Bounding an observable with 2-RDM conditions: 5 electrons in 6 orbitals of the radical cation of cyclopentadienone with its C6–H10 bond stretched to 2.25 Å

C₅H₄O⁺, the radical cation of cyclopentadienone (SMILES O=C1C=CC=C1, with its heavy atoms numbered from the left), with its C6–H10 bond stretched from 1.08 to 2.25 Å. Bond lengths in Å: C3–C4, C5–C6 1.35; C4–C5 1.46. We keep 5 electrons in 6 atom-centred combinations of ROHF/6-31G orbitals of the doublet, and freeze the other 36. They are 1 = sp(C6→H10), 2 = s(H10), 3 = p(C3), 4 = p(C4), 5 = p(C5), 6 = p(C6).

H = Σ h_pq E_pq + ½ Σ (pq|rs)(E_pq E_rs − δ_qr E_ps), where E_pq = a_p†a_q + b_p†b_q, and a and b annihilate up and down electrons. Our bounds are for this finite model, defined by these rounded integrals, with h_pq = h_qp, (pq|rs) = (qp|rs) = (rs|pq) and all others zero. Repulsion integrals under 2 were replaced by their mean field. All energies are in millihartree.
h11 = −1991, h22 = −1400, h33 = −1401, h44 = −1476, h55 = −1621, h66 = −1861, h12 = −75, h13 = 5, h14 = 2, h15 = −27, h16 = −7, h23 = 4, h24 = 1, h25 = −2, h26 = 1, h34 = −147, h35 = −4, h36 = −15, h45 = −116, h46 = −5, h56 = −132
(11|11) = 678, (11|22) = 295, (11|33) = 186, (11|44) = 190, (11|55) = 290, (11|66) = 553, (22|22) = 638, (22|33) = 123, (22|44) = 123, (22|55) = 165, (22|66) = 237, (33|33) = 610, (33|44) = 327, (33|55) = 214, (33|66) = 210, (44|44) = 619, (44|55) = 311, (44|66) = 214, (55|55) = 617, (55|66) = 327, (66|66) = 617
(12|12) = 6, (15|15) = 2, (16|16) = 63, (26|26) = 2, (34|34) = 5, (45|45) = 4, (56|56) = 5
(11|12) = −10, (11|15) = −2, (11|16) = 2, (11|23) = −2, (11|36) = −2, (11|45) = −2, (11|56) = −14, (22|12) = −11, (22|16) = −3, (22|56) = −2, (33|12) = −4, (33|16) = 3, (33|25) = 2, (33|26) = 3, (33|34) = −11, (33|56) = 2, (44|12) = −5, (44|16) = 2, (44|26) = 2, (44|34) = −13, (44|35) = 2, (44|45) = −10, (44|46) = 2, (44|56) = −2, (55|12) = −6, (55|15) = −2, (55|16) = 3, (55|34) = −2, (55|45) = −9, (55|46) = 2, (55|56) = −12, (66|12) = −13, (66|23) = −2, (66|25) = 2, (66|56) = −11
(15|16) = −5, (16|26) = 3, (16|56) = 2

We want two-sided bounds on A = E53, the bond order between p(C3) and p(C5), in the lowest doublet. Which conditions matter for it? The variational 2-RDM (two-electron reduced density matrix) lower bound, or bootstrap, is a semidefinite program. Its unknowns are the one- and two-body moments (expectation values), and it minimizes ⟨H⟩ under conditions that the true state meets. The moments that it finds, the minimizer, need not be those of any state. They can be taken real, and averaged over spin rotations. For an open shell, averaging over rotations makes the program smaller but the bound weaker. We start with the sum rules ⟨N⟩ = 5, ⟨E_pq N⟩ = 5⟨E_pq⟩ and ⟨S²⟩ = ¾, and with ⟨O†O⟩ ≥ 0 for every O that removes two electrons (the P condition), adds two (Q) or moves one (G). To bound A, we minimize ⟨A⟩ or ⟨−A⟩ instead, with the ceiling ⟨H⟩ ≤ −6258.80, which is just above the energy of the trial state. At each step we try further conditions, going on to larger ones, up to a limit, if none gains much. We shortlist them by their results, and from that list keep the cheapest that narrows the range at least nine tenths as much as the best. Tables also give the gain in the energy bound.

For orbital 1, say, α1 = a1†a1, β1 = b1†b1, α1′ = 1 − α1, n1 = E11, m1 = 2 − n1, q1 = n1 − 1, S1 is its spin, and s1 projects on single occupation. A configuration lists the number of electrons in each orbital. We compare with a trial state, here the lowest doublet eigenvector, at −6258.808. Its main configurations, with their weights rounded down, are 111101 14.9%, 111011 14.2%, 110111 11.3%, 111110 10.2%, 110201 5.5%, 201110 4.9%. Numbers are computed in floating point unless they are called proved. Proved bounds are rounded outwards. Unproved energies and gains can be off by 1 in their last digit, as we round them so that they add up. Working uses the printed numbers, an expectation value given without working uses the unrounded moments, and a 0 may be a small number rounded.

The trial state has ⟨A⟩ = 0.2432. Adding λA to H, made Hermitian, would change its energy by λ⟨A⟩ − ½χλ² to second order, with χ = 1.47 per hartree. So actual states with a small extra energy g can shift ⟨A⟩ by about √(2χg). P, Q and G bound the energy by −6274.876, which is g = 16.076 below the ceiling, and that suggests a range of ±0.2174. Diagonalizing H + λA for all λ shows that actual doublet states within that g shift it by −0.2308 and +0.2017 at most.

Step 1. The range is 0.0226 to 0.4326, a width of 0.4100. We always look at the end that is further from the trial state's value. Here that is the lower end, the minimizer of ⟨A⟩. We show a few of the moments, rounded, in units of 10⁻³. We mostly pick ones that differ a lot from the trial state's, or that A or a test below depends on.
moment | meaning | trial state | minimizer
q4 | excess electrons in p(C4) | −209 | −251
s3 | p(C3) singly occupied | 633 | 693
S3·S5 | spin correlation of p(C3) and p(C5) | −20 | 35
S4·S6 | spin correlation of p(C4) and p(C6) | −18 | −93
E53 | an electron from p(C3) to p(C5) | 243 | 23
E64 | an electron from p(C4) to p(C6) | 226 | 363
E65 | an electron from p(C5) to p(C6) | 642 | 685
Against the trial state, the minimizer changes the terms of H that move no electrons by −28.43. Among the others, it saves most on moving an electron from p(C5) to p(C6) (−13.96).

In the first two steps we search separately for broken equations ⟨[H, E_pq]⟩ = 0, and may reserve a numbered test for one of them, even if other kinds of test promise more. To find the other numbered tests, we scan thousands of simple inequalities at the minimizer, and pick a few that it breaks, favouring short ones with a large estimated gain.

(1) An eigenstate's energy doesn't change to first order when p(C6) is rotated into p(C3), so ⟨[H, E36]⟩ = 0. We write out the commutator's largest terms, with the moments as plain numbers, and add the others last.
⟨[H, E36]⟩ = ⟨−173 E64 − 400 E63m3 + 113 E63q4 − 17 q6 − 367 E63q1 + 17 q3 + 159 E53 + …⟩ = −173(0.3631) − 400(−0.0381) + 113(−0.056) − 17(−0.3119) − 367(0.0128) + 17(−0.2666) + 159(0.0226) + 7.41 ≈ −46.83, which is impossible.

(2) X = −q3 − q4, or 2 less the electrons in p(C3) and p(C4), takes integer values, so X² ≥ X.
⟨X⟩ = ⟨−q3 − q4⟩ = −(−267) − (−251) = 518
⟨X²⟩ = ⟨2 − s3 − s4 + 2 q3q4⟩ = 2000 − 693 − 591 + 2(−112) = 492
⟨½X(X − 1)⟩ = ½(492) − ½(518) = −13, which is impossible. The trial state gives 9.9.

Erdahl's T1 condition is ⟨O†O + OO†⟩ ≥ 0 for any sum O of products of three annihilators. The three-body terms cancel. T2 is like T1, but for products of a creator followed by two annihilators. Braces limit O to some orbitals. Three sets in braces give the orbitals for each of O's three factors. Doublet or quartet limits O to that spin. We can ask that a few orbitals have a positive reduced density matrix, with only the electron numbers and spins that the other orbitals can complete. Its higher moments are new unknowns, shared with any other condition on those orbitals. A triangle inequality says that the probabilities of an occupation pattern on three spin orbitals and of its opposite have a nonnegative sum. The Brillouin conditions are ⟨[H, E_pq]⟩ = 0, which holds in any eigenstate.
A condition's cost is its number of Lagrange multipliers: one for an equation or inequality, and r(r + 1)/2 for each spin block with r rows, which makes 2034 for P, Q and G.
To search for good orbitals for a type of condition, we estimate the gains of many choices for the end that we look at, solve with up to three of the most promising, and list the best for that end. Other candidates may just take the orbitals of a numbered test. In all we solve with 14 conditions, and list 8.
condition | cost | energy gain | least ⟨A⟩ | greatest ⟨A⟩ | width
(1) alone | 1 | 0.000 | 0.0697 | 0.3839 | 0.3142
(2) alone | 1 | 0.461 | 0.0271 | 0.4326 | 0.4055
Brillouin conditions | 15 | 0.000 | 0.0794 | 0.3555 | 0.2761
density matrix of {3,4,5} | 104 | 3.946 | 0.0636 | 0.4207 | 0.3571
quartet T2 on {3,4,5}†{3,5,6}{4,5,6} | 171 | 1.335 | 0.0269 | 0.4244 | 0.3975
density matrices of {1,2,6} and {3,4,5} | 208 | 6.197 | 0.0787 | 0.4020 | 0.3233
T1 on {3,4,5,6} | 220 | 3.811 | 0.0520 | 0.4162 | 0.3642
all triangle inequalities | 440 | 0.026 | 0.0226 | 0.4325 | 0.4099
The Brillouin conditions close 0% of the energy gap, but 33% of the range. We keep the Brillouin conditions.

Step 2. We look at the lower end, the minimizer of ⟨A⟩.
moment | meaning | trial state | minimizer
S2·S3 | spin correlation of s(H10) and p(C3) | −21 | 25
S3·S6 | spin correlation of p(C3) and p(C6) | 73 | −3
S5·S6 | spin correlation of p(C5) and p(C6) | −204 | −284
E53 | an electron from p(C3) to p(C5) | 243 | 79
E65 | an electron from p(C5) to p(C6) | 642 | 676

(3) Let T = S1 + S2, the spin of sp(C6→H10) and s(H10), and R = S − T. They must couple to spin ½, so T·S = ½(S² + T² − R²) is 0 if T² = 0, and otherwise has these ranges: T² = ¾, −¼ to ¾; T² = 2, −½ to 1. So T² − T·S ≥ 0.
⟨T·R⟩ = ⟨S1·S3 + S1·S4 + S1·S5 + S1·S6 + S2·S3 + S2·S4 + S2·S5 + S2·S6⟩ = 4 + (−11) + (−51) + 77 + 25 + 26 + 29 + (−70) = 29
With T·S = T² + T·R, ⟨T² − T·S⟩ = ⟨−T·R⟩ = −29, which is impossible. The trial state gives 25.8.

(4) An odd number of electrons in p(C3), p(C4), p(C5) and p(C6) leaves a net spin. With Y = q3 + q4 + q5 + q6 + 1 and T = S3 + S4 + S5 + S6, Y + 2Tz is odd, so its square is at least 1, and averaging over rotations gives 3Y² + 4T² ≥ 3.
⟨Y²⟩ = ⟨5 + 2 q3 + 2 q4 + 2 q5 + 2 q6 − s3 − s4 − s5 − s6 + 2 q3q4 + 2 q3q5 + 2 q3q6 + 2 q4q5 + 2 q4q6 + 2 q5q6⟩ = 5000 + 2(−239) + 2(−292) + 2(−145) + 2(−294) − 687 − 581 − 648 − 598 + 2(−119) + 2(44) + 2(−9) + 2(−95) + 2(79) + 2(−158) = 30
⟨T²⟩ = ⟨¾ s3 + ¾ s4 + ¾ s5 + ¾ s6 + 2 S3·S4 + 2 S3·S5 + 2 S3·S6 + 2 S4·S5 + 2 S4·S6 + 2 S5·S6⟩ = ¾(687) + ¾(581) + ¾(648) + ¾(598) + 2(−184) + 2(50) + 2(−3) + 2(−112) + 2(−86) + 2(−284) = 647.5
⟨3Y² + 4T² − 3⟩ = 3(30) + 4(647.5) − 3000 = −320, which is impossible. The trial state gives 84.

The stability condition is ⟨[O†, [H, O]]⟩ ≥ 0 for every combination O of the E_pq, which keeps N and S and so can't lower the energy.
We solve with 15 conditions, and list 9.
condition | cost | energy gain | least ⟨A⟩ | greatest ⟨A⟩ | width
(4) alone | 1 | 0.164 | 0.0822 | 0.3533 | 0.2711
(3) alone | 1 | 0.056 | 0.0806 | 0.3546 | 0.2740
(3) for every choice of orbitals | 15 | 0.056 | 0.0806 | 0.3546 | 0.2740
doublet T1 on {3}{4,5}{3,4,5,6} | 55 | 2.569 | 0.1039 | 0.3480 | 0.2441
quartet T1 | 210 | 0.230 | 0.0819 | 0.3526 | 0.2707
T1 on {3,4,5,6} | 220 | 3.888 | 0.1100 | 0.3419 | 0.2319
T2 on {1,3,4,5,6}†{2}{1,2,6} | 380 | 1.184 | 0.0875 | 0.3463 | 0.2588
all triangle inequalities | 440 | 0.027 | 0.0794 | 0.3554 | 0.2760
stability condition | 666 | 0.000 | 0.0794 | 0.3555 | 0.2761
We keep T1 on {3,4,5,6}.

Step 3. We look at the lower end, the minimizer of ⟨A⟩.
moment | meaning | trial state | minimizer
S3·S5 | spin correlation of p(C3) and p(C5) | −20 | 38
S4·S6 | spin correlation of p(C4) and p(C6) | −18 | −73
E53 | an electron from p(C3) to p(C5) | 243 | 110
E65 | an electron from p(C5) to p(C6) | 642 | 675
E21n2 | an electron from sp(C6→H10) to s(H10), times electrons in s(H10) | 237 | 217

(5) This tests the amplitude for moving two electrons from sp(C6→H10) and s(H10) to p(C6) with the T1 operators u = a1a2b2, v = a1b1a2 and w = a2a6b6, writing (u,v) for ⟨u†v + vu†⟩.
(u,u) = ⟨α1α2β2 + α1′α2′β2′⟩ = ⟨½ − ½ s2 + ½ q1q2⟩ = 500 − ½(734) + ½(−259) = 3.5
(v,v) = ⟨α1β1α2 + α1′β1′α2′⟩ = ⟨½ − ½ s1 + ½ q1q2⟩ = 500 − ½(719) + ½(−259) = 11
(w,w) = ⟨α2α6β6 + α2′α6′β6′⟩ = ⟨½ − ½ s6 + ½ q2q6⟩ = 500 − ½(598) + ½(118) = 260
(u,v) = ⟨b2†b1 − b2†b1α1 − b2†b1α2⟩ = ⟨−½ E21n2 + ½ E21m1⟩ = −½(217) + ½(226) = 4.5
(u,w) = ⟨−a6†b6†b2a1⟩ = ⟨−½ E61E62⟩ = −½(−65) = 32.5
(v,w) = ⟨a6†b6†b1a1⟩ = ⟨½ E61²⟩ = ½(−61) = −30.5
For O = 5u − 3v − w, (O,O) = 25(3.5) + 9(11) + 260 − 30(4.5) − 10(32.5) + 6(−30.5) = −196.5, which is impossible. The trial state gives 164.

T2′ extends T2 by letting each of its two squares add its own single annihilators, on any of the same orbitals, to O.
We solve with 16 conditions, and list 9.
condition | cost | energy gain | least ⟨A⟩ | greatest ⟨A⟩ | width
(5) with any coefficients | 6 | 0.338 | 0.1134 | 0.3416 | 0.2282
(5) for every choice of orbitals | 120 | 0.251 | 0.1128 | 0.3419 | 0.2291
density matrices of {1,2,3}, {1,2,6}, {1,5,6} and {3,4,5} | 416 | 3.686 | 0.1459 | 0.3331 | 0.1872
all triangle inequalities | 440 | 0.000 | 0.1100 | 0.3419 | 0.2319
doublet T2 on {1,3,4,6}†{1,2}{1,2,6} | 528 | 1.292 | 0.1180 | 0.3350 | 0.2170
doublet T1 on {1,2,5}{2,5,6}{1,4,5,6} | 595 | 3.195 | 0.1329 | 0.3305 | 0.1976
T2′ on {1,2,6} | 606 | 1.655 | 0.1199 | 0.3366 | 0.2167
T1 on {1,2,3,5,6} | 875 | 3.380 | 0.1365 | 0.3270 | 0.1905
quartet T2 on {1,2,4,5,6} | 1275 | 1.338 | 0.1213 | 0.3337 | 0.2124
We keep the density matrices of {1,2,3}, {1,2,6}, {1,5,6} and {3,4,5}.

Step 4. We look at the lower end, the minimizer of ⟨A⟩. The unit is now 10⁻⁴.
moment | meaning | trial state | minimizer
q1q6 | excess electrons in sp(C6→H10) times excess electrons in p(C6) | −913 | −1193
S3·S5 | spin correlation of p(C3) and p(C5) | −199 | 142
S4·S6 | spin correlation of p(C4) and p(C6) | −181 | −621
E53 | an electron from p(C3) to p(C5) | 2432 | 1459
E65 | an electron from p(C5) to p(C6) | 6422 | 6817

(6) This tests the amplitude for moving an electron from s(H10) to p(C5) with the T1 operators u = a1a2a6, v = a1a2a5 and w = a1a5a6.
(u,u) = ⟨α1α2α6 + α1′α2′α6′⟩ = ⟨¼ + ¼ q1q2 + ¼ q1q6 + ¼ q2q6 + ⅓ S1·S2 + ⅓ S1·S6 + ⅓ S2·S6⟩ = 1
(v,v) = ⟨α1α2α5 + α1′α2′α5′⟩ = ⟨¼ + ¼ q1q2 + ¼ q1q5 + ¼ q2q5 + ⅓ S1·S2 + ⅓ S1·S5 + ⅓ S2·S5⟩ = 81
(w,w) = ⟨α1α5α6 + α1′α5′α6′⟩ = ⟨¼ + ¼ q1q5 + ¼ q1q6 + ¼ q5q6 + ⅓ S1·S5 + ⅓ S1·S6 + ⅓ S5·S6⟩ = 923
(u,v) = ⟨−a6†a5 + a6†a5α1 + a6†a5α2⟩ = ⟨−⅙ E65 + ⅙ E65q1 + ⅙ E65q2 − ⅙ E15E61 − ⅙ E25E62⟩ = 22
(u,w) = ⟨−a5†a2 + a5†a2α1 + a5†a2α6⟩ = ⟨−⅙ E52 + ⅙ E52q1 + ⅙ E52q6 − ⅙ E12E51 − ⅙ E62E56⟩ = −139
(v,w) = ⟨a6†a2 − a6†a2α1 − a6†a2α5⟩ = ⟨⅙ E62 − ⅙ E62q1 − ⅙ E62q5 + ⅙ E12E61 + ⅙ E52E65⟩ = 70
For O = 7u − 2v + w, (O,O) = 49(1) + 4(81) + 923 − 28(22) + 14(−139) − 4(70) = −1546, which is impossible. The trial state gives 1130.

We solve with 24 conditions, and list 10. From a long list like this one we also drop some at random, but never the best of all for that end.
condition | cost | energy gain | least ⟨A⟩ | greatest ⟨A⟩ | width
T2′ on {1,2,5} | 606 | 0.012 | 0.1462 | 0.3331 | 0.1869
density matrix of {1,2,5,6} | 846 | 3.329 | 0.1658 | 0.3188 | 0.1530
T1 on {1,2}{1,4,6}{1,2,3,4,5} | 846 | 1.010 | 0.1539 | 0.3268 | 0.1729
T1 on {1,2,3,5,6} | 875 | 0.980 | 0.1538 | 0.3257 | 0.1719
T2 on {1,3,4,5,6}†{1,2}{2,5,6} | 1865 | 0.682 | 0.1518 | 0.3266 | 0.1748
all of T1 | 2695 | 2.977 | 0.1679 | 0.3141 | 0.1462
quartet T2 on {1,2,3,5,6}†{1,3,4,5,6}{2,3,4,5,6} | 2850 | 2.126 | 0.1595 | 0.3203 | 0.1608
T2′ on {1,3,5,6}†{1,2,5}{1,2,3,5,6} | 5131 | 2.061 | 0.1627 | 0.3234 | 0.1607
T2 on {1,2,3,4,5,6}†{1,2,5,6}{1,2,5,6} | 5322 | 2.160 | 0.1616 | 0.3204 | 0.1588
T2′ on {1,2,4,5,6}†{1,2,5}{1,3,4,5,6} | 11983 | 4.425 | 0.1813 | 0.3053 | 0.1240
We keep T2′ on {1,2,4,5,6}†{1,2,5}{1,3,4,5,6}.

Step 5. We look at the upper end, the minimizer of ⟨−A⟩.
moment | meaning | trial state | minimizer
S3·S5 | spin correlation of p(C3) and p(C5) | −199 | −475
S4·S6 | spin correlation of p(C4) and p(C6) | −181 | 123
E43 | an electron from p(C3) to p(C4) | 6795 | 7064
E53 | an electron from p(C3) to p(C5) | 2432 | 3053
E61² | a pair from sp(C6→H10) to p(C6) | −212 | −257

We solve with 13 conditions, and list 7.
condition | cost | energy gain | least ⟨A⟩ | greatest ⟨A⟩ | width
density matrix of {3,4,5,6} | 846 | 1.024 | 0.1914 | 0.2947 | 0.1033
T1 on {1,3,4,5,6} | 875 | 0.361 | 0.1843 | 0.3021 | 0.1178
T2 on {3,4,5}†{3,5,6}{4,5,6} | 1074 | 0.070 | 0.1813 | 0.3037 | 0.1224
quartet T2 on {1,3,4,5,6} | 1275 | 0.343 | 0.1828 | 0.3009 | 0.1181
quartet T2 on {1,2,3,4,5}†{1,3,4,5}{2,3,4,5,6} | 2485 | 0.371 | 0.1828 | 0.3007 | 0.1179
all of T1 | 2695 | 0.774 | 0.1879 | 0.2985 | 0.1106
T2 on {2,3,4,5,6}†{2,3,5,6}{2,3,4,5,6} | 8535 | 0.615 | 0.1849 | 0.2997 | 0.1148
We keep the density matrix of {3,4,5,6}.

Step 6. We look at the lower end, the minimizer of ⟨A⟩.
moment | meaning | trial state | minimizer
S2·S3 | spin correlation of s(H10) and p(C3) | −213 | 30
S4·S6 | spin correlation of p(C4) and p(C6) | −181 | −449
E51 | an electron from sp(C6→H10) to p(C5) | 1019 | 1147
E53 | an electron from p(C3) to p(C5) | 2432 | 1914
E65 | an electron from p(C5) to p(C6) | 6422 | 6631

We solve with 14 conditions, and list 9.
condition | cost | energy gain | least ⟨A⟩ | greatest ⟨A⟩ | width
all triangle inequalities | 440 | 0.000 | 0.1914 | 0.2947 | 0.1033
stability condition | 666 | 0.000 | 0.1914 | 0.2947 | 0.1033
density matrix of {1,2,3,5} | 846 | 0.161 | 0.1929 | 0.2935 | 0.1006
T1 on {1,2,4,5,6} | 875 | 0.117 | 0.1924 | 0.2938 | 0.1014
density matrices of {1,2,3,4} and {1,2,3,5} | 1692 | 0.258 | 0.1941 | 0.2931 | 0.0990
doublet T1 | 2485 | 0.404 | 0.1948 | 0.2912 | 0.0964
all of T1 | 2695 | 0.404 | 0.1948 | 0.2912 | 0.0964
T2′ on {1,2,3,4,5,6}†{3,4,5}{3,4,6} | 5322 | 0.098 | 0.1916 | 0.2932 | 0.1016
T2 on {1,3,4,5,6}†{3,4,5}{1,3,4,5,6} | 6600 | 0.374 | 0.1944 | 0.2934 | 0.0990
We keep doublet T1.

For comparison, we add whole conditions to P, Q and G in place of ours.
condition | cost | energy gap | width | width with the Brillouin conditions too
all of T1 | 2695 | 6.479 | 0.2696 | 0.1602
all of T2′ | 30201 | 1.529 | 0.1348 | 0.0796

For the member of the multiplet with Sz = S, which S₊ annihilates, instead of the average over rotations, P, Q and G alone would cost 5772 and leave an energy gap of 7.177.

For the conditions that we kept, the Lagrange multipliers write A and −A as constants plus terms with nonnegative expectation values (sum-of-squares certificates, too long to print). Rounding them and the trial state, checking in exact arithmetic and rounding the result outwards proves 0.1947 ≤ ⟨A⟩ ≤ 0.2913.